Anticommuting sets for the transverse-field Ising model on an infinite decorated chain of three sites per cell

Each site has a spin ½ with Pauli matrices X, Y, Z, and a string is a product of these. H is the sum of h over all shifts of the site numbers by multiples of 3. Enclose the ground-state energy per cell, e₀, for
  (a) h = −Z₁Z₃ − 3Z₂Z₃ − 3Z₂Z₄ − 3Z₃Z₄ − Z₃Z₅ − Z₃Z₆ − 2X₁ − 2X₂ − 2X₃
  (b) h = −Z₁Z₃ − 2Z₂Z₃ − Z₂Z₄ − 2Z₃Z₄ − Z₃Z₅ − 2Z₃Z₆ − 2X₁ − 2X₂ − X₃
  (c) h = −3Z₁Z₃ − 4Z₂Z₃ − 3Z₂Z₄ − 2Z₃Z₄ − 4Z₃Z₅ − 4Z₃Z₆ − 3X₁ − 4X₂ − X₃

Bounds are rounded outwards (lower ones down, upper ones up). Percentages come from the rounded numbers as printed.

(a) Giving each term its own lowest eigenvalue, e₀ ≥ −18. After averaging the state over shifts, a string and its shifts have the same mean. These terms anticommute:
  Z₁Z₃ with X₁, X₃
  Z₂Z₃ with X₂, X₃
  Z₂Z₄ with X₂, X₄
  Z₃Z₄ with X₃, X₄
  Z₃Z₅ with X₃, X₅
  Z₃Z₆ with X₃, X₆
A sum Σ aP of mutually anticommuting strings squares to Σ a², so it is at least −√(Σ a²). Splitting the terms into such groups,
  −2X₂ − 3Z₂Z₃ ≥ −√(4 + 9) = −√13
  −2X₃ − 3Z₃Z₄ ≥ −√(4 + 9) = −√13
  −2X₄ − 3Z₂Z₄ ≥ −√(4 + 9) = −√13
  −Z₁Z₃ − Z₃Z₅ − Z₃Z₆ ≥ −3 (term by term)
and e₀ ≥ −3 − 3√13 ≥ −13.8167.

Putting a = ⟨P⟩ gives Σ⟨P⟩² ≤ 1 on any such set. These inequalities can be added with weights, even where the sets overlap. The weighted sets
  1 × {Z₁Z₃, X₁}
  3 × {Z₂Z₃, X₂}
  1 × {Z₂Z₄, X₂}
  2 × {Z₂Z₄, X₄}
  2 × {Z₃Z₄, X₃}
  1 × {Z₃Z₄, X₄}
  1 × {Z₃Z₅, X₃}
  1 × {Z₃Z₆, X₃}
add up to ⟨Z₁Z₃⟩² + 3⟨Z₂Z₃⟩² + 3⟨Z₂Z₄⟩² + 3⟨Z₃Z₄⟩² + ⟨Z₃Z₅⟩² + ⟨Z₃Z₆⟩² + 4⟨X₁⟩² + 4⟨X₂⟩² + 4⟨X₃⟩² ≤ 12. By Cauchy–Schwarz, with each squared coupling divided by its coefficient in that sum,
  ⟨h⟩² ≤ 12·(1 + 9/3 + 9/3 + 9/3 + 1 + 1 + 4/4 + 4/4 + 4/4) = 180,
so e₀ ≥ −6√5 ≥ −13.4165.

For an upper bound, take these blocks side by side (unnormalized, with Z = 1 on ↑), repeated every three sites:
  |↑⟩ + 6|↓⟩ on site 1, with ⟨X₁⟩ = 12/37, ⟨Z₁⟩ = −35/37
  |↑↓⟩ + |↓↑⟩ + 7|↓↓⟩ on sites 2 and 3, with ⟨X₂⟩ = ⟨X₃⟩ = 14/51, ⟨Z₂⟩ = ⟨Z₃⟩ = −49/51, ⟨Z₂Z₃⟩ = 47/51
A term's mean is the product of its parts' means in the blocks. This gives ⟨h⟩ = −(−35/37)·(−49/51) − 3·(47/51) − 3·(−49/51)·(−35/37) − 3·(−49/51)·(−35/37) − (−49/51)·(−49/51) − (−49/51)·(−49/51) − 2·(12/37) − 2·(14/51) − 2·(14/51) ≤ −12.7195.

Hence −13.4165 ≤ e₀ ≤ −12.7195, a gap of 5.5% of the trial energy's depth below the spectrum's mean (at 0). A ring of 12 sites gives −12.777 (uncertified).

(b) Term by term, e₀ ≥ −14. Grouping the terms,
  −2X₂ − 2Z₂Z₃ ≥ −√(4 + 4) = −2√2
  −X₃ − 2Z₃Z₆ ≥ −√(1 + 4) = −√5
  −2X₄ − 2Z₃Z₄ ≥ −√(4 + 4) = −2√2
  −Z₁Z₃ − Z₂Z₄ − Z₃Z₅ ≥ −3 (term by term)
and e₀ ≥ −3 − 4√2 − √5 ≥ −10.8930.

The weighted sets
  2 × {Z₁Z₃, X₁}
  4 × {Z₂Z₃, X₂}
  1 × {Z₂Z₄, X₂}
  1 × {Z₂Z₄, X₄}
  4 × {Z₃Z₄, X₄}
  2 × {Z₃Z₅, X₅}
  4 × {Z₃Z₆, X₃}
add up to 2⟨Z₁Z₃⟩² + 4⟨Z₂Z₃⟩² + 2⟨Z₂Z₄⟩² + 4⟨Z₃Z₄⟩² + 2⟨Z₃Z₅⟩² + 4⟨Z₃Z₆⟩² + 7⟨X₁⟩² + 7⟨X₂⟩² + 4⟨X₃⟩² ≤ 18. By Cauchy–Schwarz,
  ⟨h⟩² ≤ 18·(1/2 + 4/4 + 1/2 + 4/4 + 1/2 + 4/4 + 4/7 + 4/7 + 1/4) = 1485/14,
so e₀ ≥ −10.2991.

For an upper bound, take these blocks side by side, repeated every three sites:
  |↑⟩ + 4|↓⟩ on site 1, with ⟨X₁⟩ = 8/17, ⟨Z₁⟩ = −15/17
  |↑↓⟩ + 4|↓↓⟩ on sites 2 and 3, with ⟨X₂⟩ = 8/17, ⟨Z₂⟩ = −15/17, ⟨X₃⟩ = 0, ⟨Z₃⟩ = −1, ⟨Z₂Z₃⟩ = 15/17
This gives ⟨h⟩ = −(−15/17)·(−1) − 2·(15/17) − (−15/17)·(−15/17) − 2·(−1)·(−15/17) − (−1)·(−15/17) − 2·(−1)·(−1) − 2·(8/17) − 2·(8/17) = −2877/289 ≤ −9.9550.

Hence −10.2991 ≤ e₀ ≤ −9.9550, a gap of 3.5% of the trial energy's depth below the spectrum's mean (at 0). A ring of 12 sites gives −10.014.

(c) Term by term, e₀ ≥ −28. Grouping the terms,
  −3X₁ − 3Z₁Z₃ ≥ −√(9 + 9) = −3√2
  −4X₂ − 4Z₂Z₃ ≥ −√(16 + 16) = −4√2
  −X₃ − 4Z₃Z₅ ≥ −√(1 + 16) = −√17
  −3Z₂Z₄ − 2Z₃Z₄ − 4Z₃Z₆ ≥ −9 (term by term)
and e₀ ≥ −9 − 7√2 − √17 ≥ −23.0227.

The weighted sets
  3 × {Z₁Z₃, X₁}
  4 × {Z₂Z₃, X₂}
  1 × {Z₂Z₄, X₂}
  2 × {Z₂Z₄, X₄}
  2 × {Z₃Z₄, X₄}
  4 × {Z₃Z₅, X₅}
  4 × {Z₃Z₆, X₃}
add up to 3⟨Z₁Z₃⟩² + 4⟨Z₂Z₃⟩² + 3⟨Z₂Z₄⟩² + 2⟨Z₃Z₄⟩² + 4⟨Z₃Z₅⟩² + 4⟨Z₃Z₆⟩² + 7⟨X₁⟩² + 9⟨X₂⟩² + 4⟨X₃⟩² ≤ 20. By Cauchy–Schwarz,
  ⟨h⟩² ≤ 20·(9/3 + 16/4 + 9/3 + 4/2 + 16/4 + 16/4 + 9/7 + 16/9 + 1/4) = 29375/63,
so e₀ ≥ −21.5933.

For an upper bound, take these blocks side by side, repeated every three sites:
  5|↑⟩ + |↓⟩ on site 1, with ⟨X₁⟩ = 5/13, ⟨Z₁⟩ = 12/13
  5|↑↑⟩ + |↑↓⟩ on sites 3 and 5, with ⟨X₃⟩ = 0, ⟨Z₃⟩ = 1, ⟨X₅⟩ = 5/13, ⟨Z₅⟩ = ⟨Z₃Z₅⟩ = 12/13
This gives ⟨h⟩ = −3·(12/13) − 4·(12/13) − 3·(12/13)·(12/13) − 2·(12/13) − 4·(12/13) − 4 − 3·(5/13) − 4·(5/13) = −3591/169 ≤ −21.2485.

Hence −21.5933 ≤ e₀ ≤ −21.2485, a gap of 1.6% of the trial energy's depth below the spectrum's mean (at 0). A ring of 12 sites gives −21.291.